Li²⁺ in a spherical cavity with a harmonic potential: local-energy bounds

In atomic units, H = −½∇² − 3/r + 2r² acts in the 3D continuum region r < 1.5, with ψ = 0 at r = 1.5. Bound E, the lowest level with ℓ = 1, from both sides. Levels are counted within that sector.

Bounds, including intermediate ones, are rounded outwards (lower ones down, upper ones up). Gaps and shortfalls come from the printed numbers.

The term 2r² is at least 0. Removing the wall at r = 1.5 lowers every level, to the Coulomb level n = 1 + 1 = 2, so E ≥ −3²/(2·2²) = −1.125. A share 0.5 of the kinetic energy holds −3/r above its level n = 2, −1.125/0.5. The other 0.5 sees the empty cavity, whose lowest level exceeds 4.486, so E ≥ 0.5·4.486 − 1.125/0.5 = −0.007000. The tangent 3/r ≤ (27/32)/r² + 8/3 turns the empty cavity's Bessel order 3/2 into 3/4. That function's first positive zero exceeds 3.491, so E ≥ 3.491²/4.5 − 8/3 ≥ 0.04157.

Put r = 1.5x and write the radial function as r f(x). On 0 < x < 1,
  Hf = [−4x f″ − 16f′ − (36 − 81x³)f]/(18x).
The boundary condition is f(1) = 0. If f > 0 inside, E lies between the extremes of the local energy e = Hf/f (Barta). For e to stay finite, f needs f′(0) = −(9/4)f(0) (the cusp) and f″(1) = −4f′(1).

For f = a₀ + a₁x + a₂x² + a₃x³ that means 9a₀ + 4a₁ = 0, a₀ + a₁ + a₂ + a₃ = 0 and 2a₁ + 5a₂ + 9a₃ = 0, so f = 16 − 36x + 27x² − 7x³ = (1 − x)(16 − 20x + 7x²). Then e = (24 − 28x + 144x² − 180x³ + 63x⁴)/(32 − 40x + 14x²), which is least at x = 0 and greatest at x = 1, so 0.75 ≤ E ≤ 23/6.

Degree 4 allows:
  f = (1 − x)(20 − 25x + 5x² + 3x³) = 20 − 45x + 30x² − 2x³ − 3x⁴,
  f′ = −45 + 60x − 6x² − 12x³,
  f″ = 60 − 12x − 36x²,
  18x·Hf = 420x − 936x² + 2028x³ − 3537x⁴ + 2430x⁵ − 162x⁶ − 243x⁷,
  e = (140 − 172x + 504x² − 675x³ + 135x⁴ + 81x⁵)/(120 − 150x + 30x² + 18x³).
Expand both polynomials in x^j(1 − x)^(5 − j):
j | numerator | denominator | ratio
0 | 140 | 120 | 1.17
1 | 528 | 450 | 1.17
2 | 1216 | 630 | 1.93
3 | 1205 | 408 | 2.95
4 | 309 | 126 | 2.45
5 | 13 | 18 | 0.72
The denominators are positive, so f has no other zero and e is a weighted mean of the ratios. Rows 5 and 3, rounded outwards, prove 0.72 ≤ E ≤ 2.96. Subdivision sharpens that to 0.72 ≤ E ≤ 2.27, with e least at x = 1.

Degree 5 does better:
  f = (1 − x)(36 − 45x − 2x² + 25x³ − 9x⁴) = 36 − 81x + 43x² + 27x³ − 34x⁴ + 9x⁵,
  f′ = −81 + 86x + 81x² − 136x³ + 45x⁴,
  f″ = 86 + 162x − 408x² + 180x³,
  18x·Hf = 1196x − 3492x² + 5752x³ − 6777x⁴ + 3159x⁵ + 2187x⁶ − 2754x⁷ + 729x⁸,
  e = (1196 − 2296x + 3456x² − 3321x³ − 162x⁴ + 2025x⁵ − 729x⁶)/(648 − 810x − 36x² + 450x³ − 162x⁴).
Expand both polynomials in x^j(1 − x)^(6 − j):
j | numerator | denominator | ratio
0 | 1196 | 648 | 1.846
1 | 4880 | 3078 | 1.585
2 | 9916 | 5634 | 1.760
3 | 11463 | 5166 | 2.219
4 | 5591 | 2592 | 2.157
5 | 1258 | 720 | 1.747
6 | 169 | 90 | 1.878
Rows 1 and 3 prove 1.585 ≤ E ≤ 2.219. Subdivision sharpens that to 1.738 ≤ E ≤ 2.008, with e least near x = 0.18.

The next level in the sector is Δ ≈ 8.10 higher. Polynomials fitted to flatten e about a numerical solution's energy, checked exactly, give:
degree | lower | upper | gap/Δ | seconds
5 | 1.82 | 1.98 | 0.020 | 0.008
7 | 1.893 | 1.913 | 0.0025 | 0.01
9 | 1.90275 | 1.90372 | 1.2e-4 | 0.02
11 | 1.903227 | 1.903258 | 3.8e-6 | 0.02
14 | 1.903242473 | 1.903242503 | 3.7e-9 | 0.02

At E ≈ 1.9032 the eigenfunction's series begins 1 − 2.25x + 1.17x² + 0.486x³ + 0.209x⁴ − 1.29x⁵, and f/36 begins 1 − 2.25x + 1.19x² + 0.75x³ − 0.944x⁴ + 0.25x⁵. The printed f of degree 5 has ⟨r⟩ ≈ 0.7630, against 0.7585 for the eigenfunction (both uncertified). Its bounds are 0.033 Δ apart, while its mean energy is only 9.4e-5 Δ above E (from unrounded values). The comparison bounds fall short of the best upper bound by 0.37 Δ (free atom), 0.24 Δ (shared kinetic energy) and 0.23 Δ (inverse-square tangent).

The sector's lowest level of H + g/r is concave in g, with slope ⟨1/r⟩. Local-energy bounds put it above 2.05348 at g = 0.1, above 1.75213 at g = −0.1 and below 1.90325 at g = 0. The two chords give 1.5023 ≤ ⟨1/r⟩ ≤ 1.5112.